The curvature of the energy in N for atoms coupled to cavities on two tetrahedra that share a corner

The bonds ⟨ij⟩ are 1–2, 1–3, 1–4, 2–3, 2–4, 3–4, 4–5, 4–6, 4–7, 5–6, 5–7, 6–7. N bosonic excitations hop by −Σ t(bᵢ†bⱼ + bⱼ†bᵢ). On sites 1, 2, 3, 5, 6 and 7 a two-level atom holds at most one, at energy δ, and elsewhere a cavity holds any number, at energy 0. With E(N) the lowest eigenvalue, is G = E(N + 1) + E(N − 1) − 2E(N) positive?
  (a) N = 2; t = 1; δ = −8
  (b) N = 2; t = 1; δ = −6

Bounds are rounded outwards (lower ones down, upper ones up). Percentages come from the rounded numbers as printed.

(a) Take N = 1. Use the symmetric wavefunction ψ of the N positions, labelled by the sites' occupations. A hop from a site with n bosons then carries a factor n. No off-diagonal element is positive, so by Perron–Frobenius some ground state is nonnegative and has every symmetry. Up to the site permutations (1 5 2 6 3 7) and (1 2), the amplitudes (with their weights) are ψ₁ on 1000000 (6), ψ₂ on 0001000 (1). The weight w counts the configurations that share an amplitude, times N!/Π nᵢ!. H is symmetric for the squared norm Σ wψ², and ⟨H⟩ = Σ wψ(Hψ)/Σ wψ². On the amplitudes, H acts as
  (Hψ)₁ = −10ψ₁ − ψ₂
  (Hψ)₂ = −6ψ₁
For any positive ψ, the lowest level is a weighted average of the entry-by-entry ratios Hψ/ψ, as the overlap of ψ with that nonnegative ground state shows. So the least ratio is a lower bound (Barta), while ⟨H⟩ is an upper bound. ψ = (7, 4) gives Hψ = (−74, −42), with ratios of about −10.57, −10.5. The least gives E(1) ≥ −74/7 ≥ −10.5715, and ⟨H⟩ = (−3108 − 168)/(294 + 16) = −1638/155 ≤ −10.5677.

Take N = 2. The amplitudes (with their weights) are ψ₁ on 1100000 (12), ψ₂ on 1001000 (12), ψ₃ on 1000100 (18), ψ₄ on 0002000 (1). Now
  (Hψ)₁ = −18ψ₁ − 2ψ₂
  (Hψ)₂ = −2ψ₁ − 10ψ₂ − 3ψ₃ − ψ₄
  (Hψ)₃ = −2ψ₂ − 20ψ₃
  (Hψ)₄ = −12ψ₂
ψ = (10, 13, 37, 8) gives Hψ = (−206, −269, −766, −156), with ratios of about −20.6, −20.69, −20.70, −19.5. The least gives E(2) ≥ −766/37 ≥ −20.7028, and ⟨H⟩ = (−24720 − 41964 − 510156 − 1248)/(1200 + 2028 + 24642 + 64) ≤ −20.6947.

Take N = 3. The amplitudes (with their weights) are ψ₁ on 1110000 (12), ψ₂ on 1101000 (36), ψ₃ on 1100100 (108), ψ₄ on 1002000 (18), ψ₅ on 1001100 (54), ψ₆ on 0003000 (1). Now
  (Hψ)₁ = −24ψ₁ − 3ψ₂
  (Hψ)₂ = −ψ₁ − 18ψ₂ − 3ψ₃ − 2ψ₄
  (Hψ)₃ = −ψ₂ − 28ψ₃ − 2ψ₅
  (Hψ)₄ = −4ψ₂ − 10ψ₄ − 6ψ₅ − ψ₆
  (Hψ)₅ = −4ψ₃ − 2ψ₄ − 20ψ₅
  (Hψ)₆ = −18ψ₄
ψ = (6, 10, 31, 7, 15, 5) gives Hψ = (−174, −293, −908, −205, −438, −126), with ratios of about −29, −29.3, −29.29, −29.29, −29.2, −25.2. The least gives E(3) ≥ −293/10 = −29.3, and ⟨H⟩ = (−12528 − 105480 − 3039984 − 25830 − 354780 − 630)/(432 + 3600 + 103788 + 882 + 12150 + 25) ≤ −29.2796.

Hence G ≥ −29.3 − 10.5715 − 2·(−20.6947) = 1.5179 and G ≤ −29.2796 − 10.5677 − 2·(−20.7028) = 1.5583, a range of 2.6% of the uncertified numerical value 1.543. So G > 0, and at any chemical potential μ strictly between −10.1232 and −8.6053, E − μN is lower at N = 2 than at 1 or 3.

(b) Take N = 1. Up to the site permutations (1 5 2 6 3 7) and (1 2), the amplitudes (with their weights) are ψ₁ on 1000000 (6), ψ₂ on 0001000 (1). Now
  (Hψ)₁ = −8ψ₁ − ψ₂
  (Hψ)₂ = −6ψ₁
ψ = (13, 9) gives Hψ = (−113, −78), with ratios of about −8.69, −8.67. The least gives E(1) ≥ −113/13 ≥ −8.6924, and ⟨H⟩ = (−8814 − 702)/(1014 + 81) = −3172/365 ≤ −8.6904.

Take N = 2. The amplitudes (with their weights) are ψ₁ on 1100000 (12), ψ₂ on 1001000 (12), ψ₃ on 1000100 (18), ψ₄ on 0002000 (1). Now
  (Hψ)₁ = −14ψ₁ − 2ψ₂
  (Hψ)₂ = −2ψ₁ − 8ψ₂ − 3ψ₃ − ψ₄
  (Hψ)₃ = −2ψ₂ − 16ψ₃
  (Hψ)₄ = −12ψ₂
ψ = (12, 17, 38, 13) gives Hψ = (−202, −287, −642, −204), with ratios of about −16.83, −16.88, −16.89, −15.69. The least gives E(2) ≥ −321/19 ≥ −16.8948, and ⟨H⟩ = (−29088 − 58548 − 439128 − 2652)/(1728 + 3468 + 25992 + 169) ≤ −16.8835.

Take N = 3. The amplitudes (with their weights) are ψ₁ on 1110000 (12), ψ₂ on 1101000 (36), ψ₃ on 1100100 (108), ψ₄ on 1002000 (18), ψ₅ on 1001100 (54), ψ₆ on 0003000 (1). Now
  (Hψ)₁ = −18ψ₁ − 3ψ₂
  (Hψ)₂ = −ψ₁ − 14ψ₂ − 3ψ₃ − 2ψ₄
  (Hψ)₃ = −ψ₂ − 22ψ₃ − 2ψ₅
  (Hψ)₄ = −4ψ₂ − 8ψ₄ − 6ψ₅ − ψ₆
  (Hψ)₅ = −4ψ₃ − 2ψ₄ − 16ψ₅
  (Hψ)₆ = −18ψ₄
ψ = (6, 10, 24, 9, 15, 7) gives Hψ = (−138, −236, −568, −209, −354, −162), with ratios of about −23, −23.6, −23.67, −23.22, −23.6, −23.14. The least gives E(3) ≥ −71/3 ≥ −23.6667, and ⟨H⟩ = (−9936 − 84960 − 1472256 − 33858 − 286740 − 1134)/(432 + 3600 + 62208 + 1458 + 12150 + 49) ≤ −23.6414.

Hence G ≥ −23.6667 − 8.6924 − 2·(−16.8835) = 1.4079 and G ≤ −23.6414 − 8.6904 − 2·(−16.8948) = 1.4578, a range of 3.5% of the numerical value 1.435. So G > 0, and at any chemical potential μ strictly between −8.1911 and −6.7832, E − μN is lower at N = 2 than at 1 or 3.